13 repelling beads joined by 18 springs

Classical beads a to m move in three dimensions. Each of the springs ab, bc, bg, cd, cj, ck, de, dj, dk, ef, eg, gh, gl, hi, hj, jk, kl, lm has the energy r²/2, and each of the 78 pairs of beads adds 1/r, r being their distance. Springs can cross. Enclose the lowest energy E₀.

Bounds are rounded outwards (lower ones down, upper ones up), the best c down, and energies in other dimensions up. Unless stated otherwise, gaps come from the printed bounds.

For any w > 0, 1/r ≥ m(w) − wr²/2 with m = (3/2)w^(1/3), and equality at w = 1/r³. Giving each pair a weight w leaves Σ m(w) plus a quadratic form in the positions, with the matrix Ω = L − L(w), where L is the springs' graph Laplacian and L(w) that of the weights. So Ω ⪰ 0 proves E₀ ≥ Σ m(w).

Equal weights. The degrees are 1, 3, 4, 4, 3, 1, 4, 3, 1, 4, 4, 3, 1, and det(λ − L) = λ(λ − 1)(λ − 3)³(λ² − 6λ + 3)³(λ² − 8λ + 13). Its lowest nonzero root, 0.5505, must cover the eigenvalue 13w of L(w), so w = 0.04234 (rounded down) and E₀ ≥ 40.77.

Paths. There are 18, 30, 24, 6 pairs at graph distances D = 1, 2, 3, 4. Try w = c/D³. By Cauchy–Schwarz a pair's r² is at most D times the sum of r² along a shortest path, so it loads each spring there by c/D², shared equally among such paths. The loads, divided by c, are
bg eg gh gl: 1 + 5/4 + 6/9 + 3/16 = 3.1042
bc de hj kl: 1 + 5/4 + 3/9 = 2.5833
ab ef hi lm: 1 + 2/4 + 6/9 + 3/16 = 2.3542
cd cj ck dj dk jk: 1 + 2/4 + 2/9 = 1.7222
Loads up to 1 keep Ω ⪰ 0, so c ≈ 0.3221. The unrounded c gives m ≈ 1.0283, 0.5141, 0.3428, 0.2571 and E₀ ≥ 43.70. Testing Ω directly allows c = 0.4592, for 49.18.

Free weights. E is convex in the Gram matrix of the beads, so its minimum in 12 dimensions is easy to find, and its unrounded distances give the best w, here rounded down.
pairs | D | r | w | m | r in 3D
ab ef hi lm | 1 | 1.345 | 0.411 | 1.1152 | 1.35–1.36
bc de hj kl | 1 | 1.457 | 0.323 | 1.0292 | 1.46–1.48
bg eg gh gl | 1 | 1.610 | 0.239 | 0.9309 | 1.56–1.68
cd cj ck dj dk jk | 1 | 1.162 | 0.637 | 1.2906 | 1.02–1.44
ac df ij km | 2 | 2.641 | 0.0543 | 0.5680 | 2.63–2.69
ag fg gi gm | 2 | 2.858 | 0.0428 | 0.5247 | 2.81–2.94
bd bj bk ce ch cl dh dl ej ek hk jl | 2 | 2.254 | 0.0872 | 0.6652 | 2.00–2.57
be bh bl eh el hl | 2 | 2.547 | 0.0604 | 0.5885 | 2.23–3.18
cg dg gj gk | 2 | 1.737 | 0.19 | 0.8623 | 1.66–1.82
ad aj ak cf ci cm di dm fj fk ik jm | 3 | 3.520 | 0.0229 | 0.4260 | 3.25–3.91
ae ah al bf bi bm ei em fh fl hm il | 3 | 3.701 | 0.0197 | 0.4051 | 3.30–4.52
af ai am fi fm im | 4 | 4.666 | 0.00984 | 0.3214 | 4.08–5.85
Ω has the diagonal 0.335, 1.525, 1.191, 1.191, 1.525, 0.335, 2.113, 1.525, 0.335, 1.191, 1.191, 1.525, 0.335, and exact elimination finds only the positive pivots 0.335, 0.488, 0.490, 1.06, 1.07, 0.002, 0.211, 0.751, 0.04, 0.02, 0.01, 0.005. So E₀ ≥ 51.27. Weights of 14 digits (0.02 s) give 51.30, and with the best of 150 descents in 3D,
51.30 ≤ E₀ ≤ 51.88.

Relative to the upper bound, the gap is 21% with equal weights, 16% with paths, 5.2% with the best c and 1.1% with free weights. The relaxed optimum spans 4 dimensions (numerically), with Σx² = 14.8, 14.8, 14.8, 5.62 along its principal axes. The trial has Σx² = 23.1, 21.4, 6.05. Of the gap, from unrounded values, 0.9% is the quadratic form Ω, and the tangents lose 99.1%, led by the rows of cd (33.9%), ae (17.1%) and be (16.4%). The best energies found in 1D (73.37) and in 2D (53.69) obey the same bound.